Lower bounds from smaller clusters, for p K⁺ K⁻ μ⁻

Four point charges move in continuous three-dimensional space, with H = Σ pᵢ²/2mᵢ + Σᵢ<ⱼ qᵢqⱼ/rᵢⱼ and ħ = 1. Particles 1 to 4 are p, K⁺, K⁻, μ⁻, with charges +1, +1, −1, −1 and masses 8.88, 4.672, 4.672, 1 in muon masses, so that energies are in muonic hartree. Only Coulomb forces act, and nothing decays. E is the bottom of the spectrum, at zero total momentum. Labels such as 13 name groups of particles. Bound E by splitting H.

Bounds are rounded outwards (lower ones down, upper ones up), with each ν in the sums over pairs rounded down. Gaps, and percentages of them, come from the printed numbers.

If H is split into pieces, E is at least the sum of their ground energies. An attraction −g/r with kinetic energy νk²/2, where the momentum k is conjugate to the separation, has the ground energy −g²/(2ν). An isolated pair has ν = 1/mᵢ + 1/mⱼ:
attracting pairs | g | ν | energy alone
13 | 1 | 1/8.88 + 1/4.672 | −1.531
14 | 1 | 1/8.88 + 1 | −0.4494
23 | 1 | 1/4.672 + 1/4.672 | −1.168
24 | 1 | 1/4.672 + 1 | −0.4118

Drop the repulsions (12, 34) and divide each particle's kinetic energy equally among its attractions. Rounded down, the pairs get ν₁₃ = 0.1633; ν₁₄ = 0.5563; ν₂₃ = 0.2140; ν₂₄ = 0.6070, so E ≥ −½[1/0.1633 + 1/0.5563 + 1/0.2140 + 1/0.6070] ≥ −7.1209. Better, particle 1 gives all to 13; 2 gives all to 23; 3 gives 0.74 to 13 and 0.26 to 23; 4 gives 0.5 to 14 and 0.5 to 24. Then ν₁₃ = 0.2710; ν₁₄ = ν₂₄ = 0.5; ν₂₃ = 0.2696, and E ≥ −½[1/0.2710 + 2 × 1/0.5 + 1/0.2696] ≥ −5.6997.

At zero total momentum p₁ can be eliminated, and any combination Σcₙpₙ with cⱼ − cᵢ = 1 (and c₁ = 0) is conjugate to the separation of i and j. A semidefinite program picks
k₁₃ = 0.584p₂ + p₃ + 0.367p₄, ν₁₃ = 0.293
k₁₄ = 0.15p₂ + 0.079p₃ + p₄, ν₁₄ = 0.633
k₂₃ = −0.722p₂ + 0.278p₃ − 0.221p₄, ν₂₃ = 0.359
k₂₄ = −0.196p₂ − 0.044p₃ + 0.804p₄, ν₂₄ = 0.651
To three decimals, Σνk² is 0.326p₂² + 0.326p₃² + 1.111p₄² + 0.224p₂·p₃ + 0.225p₂·p₄ + 0.225p₃·p₄, and twice the kinetic energy is 0.327p₂² + 0.327p₃² + 1.113p₄² + 0.225p₂·p₃ + 0.225p₂·p₄ + 0.225p₃·p₄. Unrounded, the latter minus the former is positive semidefinite. So E ≥ −½[1/0.293 + 1/0.633 + 1/0.359 + 1/0.651] ≥ −4.6572.

A triple can also keep part of a repulsion. Each takes a positive part of the kinetic form, which fixes its three ν (rounded here, with their shares of the isolated values; the rest of each is spent in triples that lack that pair). Its energy is at least inf (hφ)/φ for its Hamiltonian h and any φ > 0 (Barta). Here log φ is a polynomial of 255 terms in compactified distances, and Bernstein expansions verify the infimum. With optimized shares:
134: potential −0.37/r₁₃ − 0.68/r₁₄ + 0.62/r₃₄, with ν₁₃ = 0.1227 (38%), ν₁₄ = 0.4030 (36%), ν₃₄ = 0.1736 (14%). Its pair 14 alone would have −0.5737, and the triple is above −0.57849.
234: potential −0.25/r₂₃ − 0.53/r₂₄ + 0.38/r₃₄, with ν₂₃ = 0.1334 (31%), ν₂₄ = 0.4726 (39%), ν₃₄ = 0.1561 (13%). Its pair 24 alone would have −0.2972, and the triple is above −0.29888.
123: potential −0.63/r₁₃ − 0.75/r₂₃ + 0.79/r₁₂, with ν₁₃ = 0.2029 (62%), ν₂₃ = 0.2876 (67%), ν₁₂ = 0.0703 (22%). Its pair 13 alone would have −0.9781, and the triple is above −0.98904.
124: potential −0.32/r₁₄ − 0.47/r₂₄ + 0.21/r₁₂, with ν₁₄ = 0.5328 (48%), ν₂₄ = 0.5968 (49%), ν₁₂ = 0.0038 (1.2%). Its pair 24 alone would have −0.1851, and the triple is above −0.25133.
So E ≥ −0.57849 − 0.29888 − 0.98904 − 0.25133 ≥ −2.1178.

Alternatively, keep all six forces. At each distance R of its nuclei, a hydrogen molecule's electrons lie above the clamped curve W(R), which includes 1/R and is bounded below separately. Let −ε(s) be the resulting lower bound on the nuclear motion sk²/2 + W, so that ε(0) = 1.1746. Let 3 and 4 play the molecule's electrons, with an inverse mass of at least a = 0.214, and keep only the relative motion of 1 and 2, whose inverse masses, rounded down, add up to ν = 0.3266. Scaling gives s = ν/a ≥ 1.5, and E ≥ −ε/a = −1.0118/0.214 ≥ −4.7281. Better, give a share θ of the whole potential to this molecule, with a = 0.214, and the rest to a second, of opposite charges, in which 1 and 2 play the electrons, with inverse mass b = 0.1126. What is left lets the nuclei vibrate with s = (0.3266 − 2b)/a ≥ 0.47 and (1.214 − 2a)/b ≥ 6.9. So E ≥ −1.0220θ²/a − 1.0118(1 − θ)²/b, whose maximum, near θ = 0.653, is at least −3.1184. The value ε = 1.0118 isn't set by the well, but is all that is proved about W beyond R = 170.

From above, 200 correlated Gaussians give E ≤ −1.9427, in ball arithmetic. Relative to that energy:
pieces | E ≥ | gap | seconds
pairs, equal shares | −7.1209 | 267% | –
pairs, tuned shares | −5.6997 | 193% | –
pairs, mixed momenta | −4.6572 | 140% | 0.03
triples | −2.1178 | 9.0% | 86
one hydrogen molecule | −4.7281 | 143% | –
two hydrogen molecules | −3.1184 | 61% | –
Thus −2.1178 ≤ E ≤ −1.9427, from the row for triples. Triples close 94% of the gap that pairs leave.

The rest is uncertified. The triples' own trial energies add up to −2.0989, so up to about 11% of their gap comes from bounding them, and the rest from the splitting. With the repulsions dropped, the best triples would give about −4.53. In the Gaussian state the repulsion is 0.211 (12) and 0.186 (34), or 15% of the pairs' gap of 2.7145. Each triple's mean in that state exceeds its bound. The last column is the loss, relative to |E|, of the best splitting without that triple and its copies.
triple | mean | excess, over all copies | loss without it
134 | −0.52305 | 0.05544 | 17%
234 | −0.25597 | 0.04291 | 11%
123 | −0.96651 | 0.02253 | 52%
124 | −0.19717 | 0.05416 | 7.2%

The relaxations' optimal ⟨1/r⟩, beside the Gaussian state's:
pairs | coupling | pairs' optimum | triples' optimum | Gaussians
12 | +1 | dropped | 0.58 | 0.211
13 | −1 | 3.41 | 2.4 | 3.03
14 | −1 | 1.58 | 0.72 | 0.191
23 | −1 | 2.79 | 1.2 | 0.237
24 | −1 | 1.54 | 0.83 | 0.821
34 | +1 | dropped | 0.39 | 0.186